An acceptor in a spherical valence band under uniaxial strain

The Luttinger parameters are γ₁ = 1 and γ₂ = γ₃ = 0.2. With spin-3/2 matrices J, in effective atomic units, H = 0.75p² − 0.2(p·J)² − 0.25J_z² − 1/r. Enclose E, the lowest level with F_z = L_z + J_z = 3/2 and even parity, in the 3D continuum.

Bounds are rounded outwards (lower ones down, upper ones up). Gaps and percentages come from the printed numbers.

The bands' inverse masses are 0.6 and 1.4. At p = 0 the states J_z = 3/2, 1/2, −1/2, −3/2 have energies −0.5625, −0.0625, −0.0625 and −0.5625, so the lowest edge is E₀ = −0.5625. The kinetic energy is ½p·Gp for a 12×12 matrix G, whose symmetric choice has eigenvalues 0.2 (×4), 1.2 (×6) and 2 (×2). The momenta commute, so 0.4iε_abc J_c can be added to G_ab for free, which makes them 0.6 (×10) and 3 (×2).

The kinetic energy is at least 0.3p², and the sector's lowest Coulomb level has n = 1, so E ≥ −1/(2·0.6·1²) − 0.5625 ≥ −1.3959. From above, the trial function e^(−λr) with nℓ, m, spin = 1s, 0, 3/2 has ⟨H⟩ = 0.5λ² − λ − 0.5625, and λ = 1 gives E ≤ −1.0625.

To prove E ≥ ε, show that H − ε has no negative eigenvalue. For a share t of the kinetic energy, write H − ε = [t(p² + λ²)/2 − 1/r] + W. The bracket is diagonal in the Sturmians, which are Coulomb functions with the common exponent λ and ⟨1/r⟩ = 1. Its entries are tλn − 1, with n = radial nodes + ℓ + 1, so only the first few are negative. W is a sum of squares ‖Xψ‖². Projecting each Xψ on a few Sturmians can only lower it, and leaves a finite matrix (Bazley–Fox).

Take t = 0.59, λ = 1.45 and ε = −1.1828, so that W = ½p·(G − 0.59)p + diag(0.0000625, 0.5000625, 0.5000625, 0.0000625). Drop the last term, which is positive. Let c₁ to c₁₀ be ψ's coefficients on (nℓ, m, spin) = (1s, 0, 3/2), (2s, 0, 3/2), (3s, 0, 3/2), (3d, 2, −1/2), (3d, 1, 1/2), (3d, 0, 3/2), (4s, 0, 3/2), (4d, 2, −1/2), (4d, 1, 1/2), (4d, 0, 3/2). The bracket is nonnegative on all others, and on these it gives
  −0.1445c₁² + 0.711c₂² + 1.5665c₃² + 1.5665c₄² + 1.5665c₅² + 1.5665c₆² + 2.422c₇² + 2.422c₈² + 2.422c₉² + 2.422c₁₀².
Projected on n ≤ 3, the term in p·(G − t)p adds
  0.2675(c₁ + (√2/3)c₂ − (√3/3)c₃ + (80√3/123)c₄ − (80√3/123)c₅ + (40√6/123)c₆ − (1/3)c₇ + (40√2/123)c₈ − (40√2/123)c₉ + (40/123)c₁₀)²
  + 0.2973(c₂ − (√2/2)c₇ + (40/41)c₈ − (40/41)c₉ + (20√2/41)c₁₀)²
  + 0.01719(c₄ − (40/81)c₅ + (20√2/81)c₆ + (√6/6)c₈ − (20√6/243)c₉ + (20√3/243)c₁₀)²
  + 0.01300(c₅ − (20√2/121)c₆ + (√6/6)c₉ − 0.09543c₁₀)²
  + 0.01014(c₆ + (√6/6)c₁₀)²
  + 0.01432(c₈ − (40/81)c₉ + (20√2/81)c₁₀)²
  + 0.01083(c₉ − (20√2/121)c₁₀)²
  + 0.008448(c₁₀)².
The sum has the diagonal 0.123, 1.07, 1.66, 1.92, 1.92, 1.75, 2.60, 2.78, 2.78, 2.60. Eliminating c₁₀ down to c₁ gives the pivots 2.60, 2.76, 2.72, 2.55, 1.74, 1.87, 1.83, 1.62, 0.951, 0.015. With no negative pivots, E ≥ −1.1828.

Now every square is projected on n ≤ N + 1 and ℓ ≤ max ℓ + 1. The upper bound is Rayleigh–Ritz's on n ≤ N, with its own λ, and both are checked in interval arithmetic.
N | max ℓ | functions | λ | t | lower | upper | gap/binding | seconds, given λ
1 | 0 | 1 | 1.4 | 0.59 | −1.185 | −1.062 | 0.22 | 0.08
2 | 1 | 2 | 1.4 | 0.59 | −1.148 | −1.062 | 0.15 | 0.1
3 | 2 | 6 | 1.4 | 0.58 | −1.1379 | −1.1234 | 0.026 | 0.1
5 | 4 | 18 | 1.4 | 0.58 | −1.1322 | −1.12830 | 0.0069 | 0.1
7 | 5 | 34 | 1.4 | 0.57 | −1.1307 | −1.12886 | 0.0032 | 0.1
10 | 6 | 74 | 1.4 | 0.57 | −1.12975 | −1.129072 | 0.0012 | 0.1
14 | 7 | 122 | 1.4 | 0.57 | −1.12939 | −1.129116 | 4.8e-4 | 0.2
20 | 8 | 242 | 1.4 | 0.57 | −1.129228 | −1.129126 | 1.8e-4 | 0.4
28 | 10 | 442 | 1.4 | 0.57 | −1.129168 | −1.129128 | 7.1e-5 | 0.9
36 | 12 | 698 | 1.4 | 0.57 | −1.129148 | −1.129128 | 3.5e-5 | 2
The binding energy obeys 0.566628 ≤ E₀ − E ≤ 0.566648, and relative gaps use its lower end. The earlier lower bounds fall short of the best upper one by 47% (heaviest mass) and 9.5% (the worked projection).

Keeping only the lowest angular momenta, at N = 20 and the same λ, with t searched afresh:
max ℓ | its weight in ψ at N = 36 (uncertified) | lower | upper
0 | 0.9585 | −1.150 | −1.062
2 | 0.0414 | −1.12925 | −1.129049
4 | 4.6e-5 | −1.129228 | −1.129126
6 | 4.3e-8 | −1.129228 | −1.129126

The best Ritz function's moments (uncertified), with the first trial's in brackets, are ⟨1/r⟩ ≈ 1.16 (1.00), ⟨r⟩ ≈ 1.32 (1.50), ⟨p²⟩ ≈ 1.48 (1.00), ⟨J_z⟩ ≈ 1.46 (1.50) and ⟨J_z²⟩ ≈ 2.20 (2.25).

Other levels, bounded the same way:
sector | level | lower | upper | level − E ≥ | ≤
F_z = 1/2, even | 1 | −0.70583 | −0.70540 | 0.42329 | 0.42375
F_z = 3/2, odd | 1 | −0.72628 | −0.72627 | 0.40284 | 0.40288
F_z = 1/2, odd | 1 | −0.68887 | −0.68886 | 0.44025 | 0.44029

The sector's lowest level of H + gJ_z² is concave in g, and its slope is the mean ⟨J_z²⟩. So the chords between lower bounds at ±g and E ≤ −1.129128 enclose that mean.
g | lower at g | lower at −g | mean ≥ | ≤
0.07 | −0.975591 | −1.283326 | 2.1933 | 2.2029
0.007 | −1.113762 | −1.144541 | 2.1951 | 2.2019
0.0008 | −1.127389 | −1.130907 | 2.173 | 2.224